A one-dimensional cluster A₃B₃ with contact forces

The real line holds three bosons A of mass 4 and three bosons B of mass 1. H = Σpᵢ²/2mᵢ + Σgᵢⱼδ(xᵢ − xⱼ) over 15 pairs (ħ = 1), where g(AA) = −2, g(AB) = −3 and g(BB) = 2. Is A₃B₃ stable, and where is the bottom E of its spectrum?

Decimal bounds, including those on the margin of stability, are rounded outwards (lower ones down, upper ones up). Percentages come from the printed bounds.

A pair of reduced mass μ has the cusp exp(−κ|x|), with κ = −μg: κ(AA) = 2 × 2 = 4, κ(AB) = 3 × 4/5 = 12/5 and κ(BB) = −2 × 1/2 = −1. So A₂ is bound at −½ × 4 × 2 = −4 and AB is bound at −½ × 12/5 × 3 = −18/5.

Hall–Post: the internal kinetic energy is the sum of the pairs' relative ones with weights (mᵢ + mⱼ)/15, and each weight divides that pair's energy. Dropping the BB repulsion leaves E ≥ −3 × 4/(8/15) − 9 × (18/5)/(1/3) = −1197/10 = −119.7000.

Barta: E is at least the least Hψ/ψ of any positive ψ. The product ψ of the 15 cusps cancels every δ, and decays in each gap at the rate a = Σκ of the pairs spanning it. With vᵢ = −∂ᵢ ln ψ/mᵢ, the ten orderings up to reflection have
ordering | a | v | Hψ/ψ = −Σ½mv² | probability
AAABBB | 76/5, 112/5, 108/5, 62/5, 26/5 | −19/5, −9/5, 1/5, 46/5, 36/5, 26/5 | −586/5 | 0.0573
AABABB | 76/5, 112/5, 18, 62/5, 26/5 | −19/5, −9/5, 22/5, 7/5, 36/5, 26/5 | −442/5 | 0.0688
AABBAB | 76/5, 112/5, 18, 78/5, 26/5 | −19/5, −9/5, 22/5, 12/5, 13/5, 26/5 | −1874/25 | 0.0547
AABBBA | 76/5, 112/5, 18, 78/5, 76/5 | −19/5, −9/5, 22/5, 12/5, 2/5, 19/5 | −1922/25 | 0.0187
ABAABB | 76/5, 78/5, 18, 62/5, 26/5 | −19/5, −2/5, −3/5, 7/5, 36/5, 26/5 | −1826/25 | 0.0987
ABABAB | 76/5, 78/5, 18, 78/5, 26/5 | −19/5, −2/5, −3/5, 12/5, 13/5, 26/5 | −298/5 | 0.0785
ABABBA | 76/5, 78/5, 18, 78/5, 76/5 | −19/5, −2/5, −3/5, 12/5, 2/5, 19/5 | −1538/25 | 0.0268
ABBAAB | 76/5, 78/5, 18, 78/5, 26/5 | −19/5, −2/5, −12/5, 3/5, 13/5, 26/5 | −298/5 | 0.0785
BAAABB | 26/5, 78/5, 18, 62/5, 26/5 | −26/5, −13/5, −3/5, 7/5, 36/5, 26/5 | −1778/25 | 0.2886
BAABAB | 26/5, 78/5, 18, 78/5, 26/5 | −26/5, −13/5, −3/5, 12/5, 13/5, 26/5 | −1442/25 | 0.2294
The least value, in AAABBB, proves E ≥ −586/5 = −117.2000. The probabilities go as 1/Πa, and averaging with their unrounded values gives E ≤ −70.3065.

The v need not be a gradient. Squaring ∂ᵢ + mᵢvᵢ proves E ≥ −max Σ½mv² whenever the separation speeds of two neighbours, before and after their exchange, add up to at least −2g: 4 for AA, 6 for AB and −4 for BB. The optimum rounds to this, with v reversed and negated in mirror images.
ordering | v | Σ½mv²
AAABBB | −3.32, −1.32, 0.68, 7.26, 5.26, 3.26 | 71.9558
AABABB | −3.65, −1.65, 2.63, 2.05, 6.2, 4.2 | 71.99345
AABBAB | −3.74, −1.74, 3.23, 1.23, 3.08, 5.13 | 72.13455
AABBBA | −3.66, −1.66, 3.93, 1.93, −0.07, 3.88 | 71.99855
ABAABB | −4.01, −1.86, −0.14, 1.86, 6.5, 4.5 | 72.0984
ABABAB | −4.14, −1.46, −0.43, 1.77, 3.13, 5.49 | 71.9451
ABABBA | −4.12, −0.93, −0.52, 2.48, 0.48, 4.12 | 72.06125
ABBAAB | −4.1, −0.96, −2.96, 0.84, 2.84, 5.65 | 71.96525
BAAABB | −6.3, −2.45, −0.45, 1.55, 6.82, 4.82 | 71.9324
BAABAB | −6.07, −2.75, −0.75, 2.25, 2.98, 5.84 | 72.0173
In BAAABB, for instance, BA has 3.85 + 2.15 = 6 with ABAABB, AA has 2 × 2 = 4, AB has 5.27 + 0.73 = 6 with BAABAB and BB has 2 × (−2) = −4. Hence E ≥ −72.13455.

For an upper bound, let the rate in a gap depend freely on the two groups that it separates: a = 15.3 for A–A₂B₃, 5.4 for B–A₃B₂, 21.7 for A₂–AB₃, 16.5 for AB–A₂B₂, 11.9 for B₂–A₃B, 19.2 for A₃–B₃ and 18.6 for A₂B–AB₂.
ordering | probability, rounded to sum to 1 | v | Σ½mv² | contacts Σga
AAABBB | 0.0751 | −3.825, −1.6, 0.625, 7.3, 6.5, 5.4 | 97.51 | −30.6 − 43.4 − 57.6 + 23.8 + 10.8 = −97
AABABB | 0.0775 | −3.825, −1.6, 3.1, 1.675, 6.5, 5.4 | 80.50 | −30.6 − 65.1 − 55.8 − 35.7 + 10.8 = −176.4
AABBAB | 0.0559 | −3.825, −1.6, 3.1, 2.1, 2.775, 5.4 | 71.37 | −30.6 − 65.1 + 37.2 − 49.5 − 16.2 = −124.2
AABBBA | 0.0197 | −3.825, −1.6, 3.1, 2.1, 1.2, 3.825 | 71.37 | −30.6 − 65.1 + 37.2 + 33 − 45.9 = −71.4
ABAABB | 0.1019 | −3.825, −1.2, −0.525, 1.675, 6.5, 5.4 | 71.85 | −45.9 − 49.5 − 37.2 − 35.7 + 10.8 = −157.5
ABABAB | 0.0735 | −3.825, −1.2, −0.525, 2.1, 2.775, 5.4 | 62.72 | −45.9 − 49.5 − 55.8 − 49.5 − 16.2 = −216.9
ABABBA | 0.0259 | −3.825, −1.2, −0.525, 2.1, 1.2, 3.825 | 62.72 | −45.9 − 49.5 − 55.8 + 33 − 45.9 = −164.1
ABBAAB | 0.0735 | −3.825, −1.2, −2.1, 0.525, 2.775, 5.4 | 62.72 | −45.9 + 33 − 55.8 − 33 − 16.2 = −117.9
BAAABB | 0.2887 | −5.4, −2.775, −0.525, 1.675, 6.5, 5.4 | 71.85 | −16.2 − 33 − 37.2 − 35.7 + 10.8 = −111.3
BAABAB | 0.2083 | −5.4, −2.775, −0.525, 2.1, 2.775, 5.4 | 62.72 | −16.2 − 33 − 55.8 − 49.5 − 16.2 = −170.7
The unrounded entries give E ≤ −70.9694, and sums of 3, 8 and 24 such functions, which lack in–out correlation between identical particles, give −71.0307, −71.1231 and −71.1614 (1.3 s).

Against E ≤ −71.1614, relative gaps are 68% for Hall–Post, 65% for Barta and 1.2% for the unrounded v, whose bound is −71.9925 (30 ms). Dropping the BB repulsion lowers that to −88.003. Uncertified, the optimum's multipliers (and the trial state) give probability 0.279 (0.285) to BAAABB, 0.183 (0.207) to BAABAB and 0.110 (0.103) to ABAABB, the trial state's three likeliest orderings, while ⟨δ⟩ is 7.20 (7.26) for AA, 4.22 (4.19) for AB and 2.22 (2.37) for BB.

The same bound on the fragments gives thresholds of at least −57.6431 for B + A₃B₂, at least −39.0356 for B₂ + A₃B, at least −28.9279 for A + A₂B₃, at least −27.0530 for AB + A₂B₂, at least −20.9204 for A₂B + AB₂, −16 for A₃ + B₃ and at least −10.8193 for A₂ + AB₃. So A₃B₃ is stable, by at least 13.5183, or about 19% of |E|.